Jaynes–Cummings–Hubbard model on the diamond lattice at filling 1

Each site of the infinite diamond lattice holds any number of photons a, and one two-level atom with lowering operator σ, so that n = a†a + σ†σ counts excitations. A site has 4 neighbours.
H = −Σ_⟨ij⟩ K_ij + Σ u_i, with K_ij = a_i†a_j + h.c. and u = −10(a†σ + σ†a).
Bound e, the lowest energy per site at mean density ⟨n⟩ = 1.

Bounds and percentage ranges are rounded outwards (lower ends down, upper ends up). Gaps and other percentages come from the printed numbers.

Anderson's bound writes H as a sum of overlapping cluster Hamiltonians h, each at least its lowest level. A chemical potential handles the density: replacing u by v = u + 9n shifts e by 9. Each h conserves N = Σ n, so small N can be diagonalized (levels at or near the minimum are rounded down, to certified floors). For the tail of large N, h is bounded by a sum of one-site floors, since ±K_ij ≤ n_i + n_j, and a tangent to the lower polariton, −10√n, gives u ≥ −15/2 − (10/3)n.
A bond has h = −K₁₂ + ¼(v₁ + v₂). On |σ, σ⟩, |a, σ⟩, |a, a⟩, |aσ, 0⟩, |a², 0⟩ (symmetrized) it is [9/2, −(5/2)√2, 0, 0, 0; −(5/2)√2, 9/2, −(5/2)√2, −1, 0; 0, −(5/2)√2, 9/2, 0, −2; 0, −1, 0, 9/2, −(5/2)√2; 0, 0, −2, −(5/2)√2, 9/2]. For N = 0…6 the lowest levels are 0, −0.8, −1.2334, −1.167, −0.896, −0.502, −0.021. For whole n the floor is (5/12)n − 1.875 ≥ 0.41n − 1.875 on each end, so h ≥ 0.41N − 3.75, which is at least −0.88 from N = 7 on. So e ≥ −9 + 2 × (−1.2334) ≥ −11.467.

For the star of bonds around a site, let h be 0.56u + 5.27n at the centre, plus the mean of 0.44u + 4.55n − 2K over its 4 neighbours. For N = 0…8 the lowest levels are 0, −0.747, −1.046, −1.236, −1.334, −1.3359, −1.233, −1.049, −0.804, and none is below −0.513 from there to N = 22. For whole n the floor is (421/300)n − 4.2 ≥ 0.27n − 4.2 on the centre and (13/48)n − 0.825 ≥ 0.27n − 0.825 on each of 4 tips, so h ≥ 0.27N − 7.5, which is at least −1.29 from N = 23 on. The stars add up to H with u replaced by u + 9.82n, so e ≥ −9.82 − 1.3359 ≥ −11.156.

Trial states bound e from above. The best Gutzwiller product of one-site states that was found has probabilities P(0), P(1), … ≈ 0.220, 0.586, 0.170, 0.022, 0.002, <0.001, … with |⟨a⟩| = 0.77 and |⟨σ⟩| = 0.43. From its unrounded amplitudes, on-site energy −8.601 and hopping −2.384 give e ≤ −10.985. Products of clusters of 2 sites, holding 1/4 of the bonds, give −10.994. Those of 3 sites, holding 1/3 of the bonds, give −10.997.

In the table, a cluster's bonds first have equal weights within a class, each with its share of its ends. Then each u, n and bond gets its own weight. The chemical potential is optimized for every entry. Sectors up to the listed N are certified one by one, on symmetric states, which hold the lowest level by Perron–Frobenius. Gaps from the reweighted bounds to −10.997 are relative to T = 2.37, the size of the hopping energy in the cluster product.
clusters | sites | N ≤ | states in the largest sector | e ≥ (equal) | e ≥ (reweighted) | gap | seconds
bonds | 2 | 18 | 37 | −11.467 | −11.467 | 20% | 0.08
pairs of adjacent bonds | 3 | 11 | 254 | −11.299 | −11.291 | 12% | 0.5
stars | 5 | 22 | 17006 | −11.161 | −11.156 | 6.7% | 7

Once averaged over the lattice's symmetries, a state has the same ⟨n⟩, ⟨u⟩ and ⟨K⟩ throughout each class, and reweighting exploits that. The optimum of the equally weighted stars has these uncertified averages:
part | averages | its best share of the class's u or K
α: 1 site of degree 4 | ⟨n⟩ = 1.00, ⟨u⟩ = −8.74 | 0.56
β: 4 sites of degree 1 | ⟨n⟩ = 1.00, ⟨u⟩ = −8.90 | 0.44
4 bonds α–β | ⟨K⟩ = 1.17 | 1.00
After reweighting, ⟨u⟩ = −8.80 on sites and ⟨K⟩ = 1.18 on bonds. Leaving the weights of n or of u unoptimized gives −11.159 or −11.161. With all weights free, also making equivalent sites agree on every P(n) up to n = 4 gives −11.155. At the reweighted optimum (−11.156) the 5-site cluster has N = 5, and P(n) ≈ 0.189, 0.636, 0.161, 0.013, 0.001, <0.001, … on a site of degree 4, against 0.216, 0.592, 0.169, 0.021, 0.002, <0.001, … in the cluster product. Thus −11.155 ≤ e ≤ −10.997, and the Gutzwiller bound is too high by 0.50% to 7.2% of T.

With the hopping scaled by s, using reweighted pairs of adjacent bonds:
s | e ≥ | Gutzwiller e ≤
1/4 | −10.074 (limited by the tail) | −10.000
1/2 | −10.326 | −10.052
3/4 | −10.750 | −10.437
5/4 | −11.906 | −11.614
3/2 | −12.569 | −12.292
2 | −13.991 | −13.746
As e is concave in s, the true hopping energy at s = 1 is at least (−13.991 + 10.997)/1 = −2.994 and at most (−10.997 + 10.326)/0.5 = −1.342.